Weighted cluster bounds for the Hubbard model on a chain with triangles and five sites per cell at n = 3/5

Spin-½ electrons move on an infinite one-dimensional lattice with sites A, B, C, D and E in each cell. Each cell's bonds, with the far end's cell offset in brackets, are of four types:
  α: A–B, A–C, B–D, C–D
  β: B–C
  γ: B–E, C–E
  δ: E–E(1)
Coordination numbers are 2 for A and D, and 4 for B, C and E.

  H = −Σ_bonds t T_ij + Σ_sites U d_i,

with T_ij = Σ_σ (c†_iσ c_jσ + h.c.), n_i = n_i↑ + n_i↓ and d_i = n_i↑ n_i↓. Here t = 1 and U = 4. There are n = 3/5 electrons per site, or 3 per cell, and e is the ground-state energy per site. How well do clusters of 2 to 8 sites, and stars, bound e from below?

Bounds are rounded outwards (lower ones down, upper ones up), and levels are rounded down unless marked “about”. Unless stated otherwise, gaps and percentages come from the printed numbers.

Single bonds. Sharing each site's terms equally among its bonds writes H − μ Σ n_i, with μ = −2.2, as a sum of two-site operators h.
  α, 4 per cell (1 = A, 2 = B): h = −T_12 + 2 d_1 + d_2 + 1.1 n_1 + 0.55 n_2. With N = 0 to 4 electrons the lowest levels are 0, 0.825 − 0.025√1721 ≥ −0.2122, 0.1381, 3.975 − 0.025√2561 ≥ 2.7098 and 6.3.
  β, 1 per cell (1 = B, 2 = C): h = −T_12 + (d_1 + d_2) + 0.55(n_1 + n_2). The levels are 0, −0.45, 1.6 − 0.5√17 ≥ −0.4616, 1.65 and 4.2.
  γ, 2 per cell (1 = B, 2 = E): the same h as β.
  δ, 1 per cell (1 = E, 2 = E): the same h as β.
A cell has ⟨Σ n_i⟩ = 3, so e ≥ [4 × (−0.2122) − 0.4616 + 2 × (−0.4616) − 0.4616 − 2.2 × 3]/5 ≥ −1.8591.

Stars. Give each site its own terms and half of each of its bonds. Its neighbours then enter through a single orbital 2, with hopping ½√(Σt²).
  A and D: Σt² = 2 × 1², so h = −√0.5 T_12 + 4 d_1, with lowest levels 0, −0.5√2 ≥ −0.7072, −1.1028, 2 − 1.5√2 ≥ −0.1214 and 4 for N = 0 to 4.
  B and C: Σt² = 4 × 1², so h = −T_12 + 4 d_1, with lowest levels 0, −1, −1.6039, 2 − √5 ≥ −0.2361 and 4 for N = 0 to 4.
  E: Σt² = 4 × 1², so h = −T_12 + 4 d_1, with lowest levels 0, −1, −1.6039, 2 − √5 ≥ −0.2361 and 4 for N = 0 to 4.
So e ≥ [2 × (−1.1028) + 2 × (−1.6039) − 1.6039]/5 ≥ −1.4035.

Upper bounds come from trial states. Uncorrelated sites, filled at random so as to minimize just the on-site terms, have energy 0. A Hartree–Fock state in a doubled cell (local spins up to 0.33, a net spin of 0.08 per site, densities that differ by up to 0.42 on equivalent sites) gives e ≤ −1.0370. Matrix-product states of bond dimension 16, 40 and 100 give e ≤ −1.1058, −1.1226 and −1.1292. A gap is the distance from a lower bound to −1.1292, relative to the energy 1.1292 gained over the uncorrelated sites.

Anderson's clusters. Averaging a ground state over the lattice's symmetries keeps its energy and gives equivalent terms equal means. The equivalent sites are A ~ D and B ~ C. So if a cluster operator h has the same total coefficient, for each type of term, as one cell of H − μ Σ n_i, then 5e − 3μ = ⟨h⟩, which is at least the lowest level λ of h over all sectors of particle number and Sᶻ. Each bound has its own best μ, and a cluster's means refer to a mixture of the lowest states of h with the right density. Several clusters (I, II, …) may share h, and then their λ add. In equal sharing, each of them counts once for every symmetric copy that it has per cell. The table gives the lower bound on e when each total is shared equally, and when the shares are optimized. Sites are named by position, so B1 is site B of cell 1.
row | sites | shape | bonds | largest sector | equal weights | optimized | gap | seconds
(a) | B0 C0 E0; A0 B0 C0; B0 E0 E1 | triangle; triangle; path | 1β 2γ; 2α 1β; 1γ 1δ | 9 | −1.8084 | −1.7130 | 52% | 0.1
(b) | A0 B0 C0; B0 E0 E1 | triangle; path | 2α 1β; 1γ 1δ | 9 | −1.8278 | −1.7222 | 53% | <0.1
(c) | A0 B0 C0 E0; B0 C0 E0 E1 | two triangles; triangle, one dangling site | 2α 1β 2γ; 1β 2γ 1δ | 36 | −1.5422 | −1.4640 | 30% | 0.1
(d) | A0 B0 C0 E0 E1 | two triangles, one dangling site | 2α 1β 2γ 1δ | 100 | −1.4254 | −1.4149 | 25% | <0.1
(e) | A0 B0 C0 D0 E0 E1 | three triangles, one dangling site | 4α 1β 2γ 1δ | 400 | −1.2504 | −1.2478 | 11% | 0.2
(f) | A0 B0 C0 D0 E0 B1 E1 | three triangles, two dangling sites | 4α 1β 3γ 1δ | 1225 | −1.3079 | −1.2446 | 10% | 1
(g) | E0 A1 B1 C1 D1 E1 E2 | three triangles, two dangling sites | 4α 1β 2γ 2δ | 1225 | −1.2031 | −1.1870 | 5.1% | 1
(h) | A0 B0 C0 D0 E0 B1 C1 E1 | four triangles | 4α 2β 4γ 1δ | 4900 | −1.2905 | −1.2321 | 9.1% | 5
(i) | B0 E0 A1 B1 C1 D1 E1 E2 | three triangles, three dangling sites | 4α 1β 3γ 2δ | 4900 | −1.2809 | −1.1844 | 4.9% | 6
With equal weights (f), (h) and (i) each lose to some smaller cluster. Optimized, (g) with 7 sites beats every equal-weight row. At equal size, optimized (i) beats (h) despite having fewer bonds.

Number the sites as listed, from 1. Row (a) has bonds β 12, γ 13 23 in I, α 12 13, β 23 in II and γ 12, δ 23 in III. Its optimized weights, at μ = −1.58, round to
  h on I = −0.3 T_12 − 0.59(T_13 + T_23)/2 + 1.36(d_1 + d_2)/2 + 0.56 d_3 − 0.97(n_1 + n_2)/2 − 0.45 n_3.
  h on II = −4(T_12 + T_13)/2 − 0.7 T_23 + 8 d_1 + 5.15(d_2 + d_3)/2 + 3.16 n_1 + 3.33(n_2 + n_3)/2.
  h on III = −1.41 T_12 − T_23 + 1.49 d_1 + 3.02 d_2 + 0.42 d_3 + 0.8 n_1 + 1.33 n_2 + 0.7 n_3.
With 0, 1, 2, … electrons the lowest levels are about 0.00, −1.07, −1.965, −1.970, −1.85, −1.42, −0.92 on I; 0.00, −0.971, −0.971, 2.31, 6.94, 14.03, 26.13 on II; 0.00, −0.70, −0.889, 0.11, 1.48, 5.33, 10.59 on III. The proved minima give e ≥ [−1.9702 − 0.9714 − 0.8890 − 1.58 × 3]/5 ≥ −1.7142. A separate certificate, not shown, has less rounded coefficients, and its own minima over all particle numbers give −1.7130.

Row (d) has bonds α 12 13, β 23, γ 24 34, δ 45. Its optimized weights, at μ = −0.38, round to
  h = −4(T_12 + T_13)/2 − T_23 − 2(T_24 + T_34)/2 − T_45 + 8 d_1 + 8(d_2 + d_3)/2 + 3.86 d_4 + 0.14 d_5 + 0.76 n_1 + 0.76(n_2 + n_3)/2 − 0.08 n_4 + 0.46 n_5.
The levels are about 0.00, −3.28, −5.68, −5.934, −5.934, −4.12, −1.72, 2.22, 7.10, 13.77, 23.80. The proved minimum gives e ≥ [−5.9345 − 0.38 × 3]/5 = −1.4149.

Row (e) has bonds α 12 13 24 34, β 23, γ 25 35, δ 56. Its optimized weights, at μ = −0.11, round to
  h = −4(T_12 + T_13 + T_24 + T_34)/4 − T_23 − 2(T_25 + T_35)/2 − T_56 + 8(d_1 + d_4)/2 + 8(d_2 + d_3)/2 + 2.99 d_5 + 1.01 d_6 + 0.22(n_1 + n_4)/2 + 0.22(n_2 + n_3)/2 − 0.35 n_5 + 0.46 n_6.
The levels are about 0.00, −3.01, −5.44, −5.909, −5.909, −5.26, −3.46, −1.37, 1.58, 5.15, 9.62, 15.16, 21.10. The proved minimum gives e ≥ [−5.9089 − 0.11 × 3]/5 ≥ −1.2478.

Row (i) has bonds α 34 35 46 56, β 45, γ 12 47 57, δ 27 78. In its certificate, at μ = 0.49, h is the sum over rows of the coefficient times the average of the operators.
operators | equal share | mean at equal shares (uncertified) | optimized coefficient, rounded
T_ij on γ bonds, total −2:
  T_12 | 1/3 | 1.29 | −0.06
  T_47, T_57 | 2/3 | 0.48 | −1.94
T_ij on δ bonds, total −1:
  T_27 | 1/2 | 1.00 | −0.53
  T_78 | 1/2 | 1.09 | −0.47
d_i on B and C, total 8:
  d_1 | 1/3 | 0.03 | −0.01
  d_4, d_5 | 2/3 | 0.05 | 8.01
d_i on E, total 4:
  d_2 | 1/3 | 0.11 | 0.64
  d_7 | 1/3 | 0.09 | 2.88
  d_8 | 1/3 | 0.02 | 0.48
n_i on B and C, total −0.98:
  n_1 | 1/3 | 0.75 | 0.02
  n_4, n_5 | 2/3 | 0.59 | −1
n_i on E, total −0.49:
  n_2 | 1/3 | 0.83 | −0.09
  n_7 | 1/3 | 0.73 | −0.31
  n_8 | 1/3 | 0.71 | −0.09
The terms that leave no choice add −4(T_34 + T_35 + T_46 + T_56)/4 − T_45 + 8(d_3 + d_6)/2 − 0.98(n_3 + n_6)/2.
The levels are about 0.00, −3.47, −6.31, −6.97, −7.389, −7.392, −7.394, −7.388, −7.30, −6.89, −5.92, −4.52, −2.11, 0.90, 4.77, 9.74, 15.10. The proved minimum gives e ≥ [−7.3944 + 0.49 × 3]/5 ≥ −1.1849. A separate certificate with less rounded coefficients gives −1.1844. Equal weights let ⟨T_12⟩ exceed ⟨T_47⟩ by 0.81, and the optimum brings both to about 0.61.

Reweighting (i) gains 0.0965, or 64% of its gap at equal weights. By the unrounded bounds of separate runs, reweighting only T_ij gives 41% of that gain, only n_i gives 7% and only d_i gives 5%. Reweighting all but T_ij gives 25%, all but n_i gives 72% and all but d_i gives 62%.

The gap 0.0552 of (i) splits among the terms of H by the difference of their uncertified means:
term | coefficient per site | mean in the bound | in the best trial state | part of the gap
T_ij on α bonds | −0.8 | 0.8231 | 0.8303 | −0.006
T_ij on β bonds | −0.2 | 1.1148 | 1.1090 | 0.001
T_ij on γ bonds | −0.4 | 0.6140 | 0.5813 | 0.013
T_ij on δ bonds | −0.2 | 1.1047 | 0.8671 | 0.048
d_i on A and D | 1.6 | 0.0212 | 0.0205 | −0.001
d_i on B and C | 1.6 | 0.0453 | 0.0448 | −0.001
d_i on E | 0.8 | 0.0715 | 0.0728 | 0.001

Result: −1.1844 ≤ e ≤ −1.1292, a gap of 4.9%. The lower bound comes from the separate certificate for row (i). The best mean-field energy found, −1.0370, is too high by 0.0922 to 0.1474.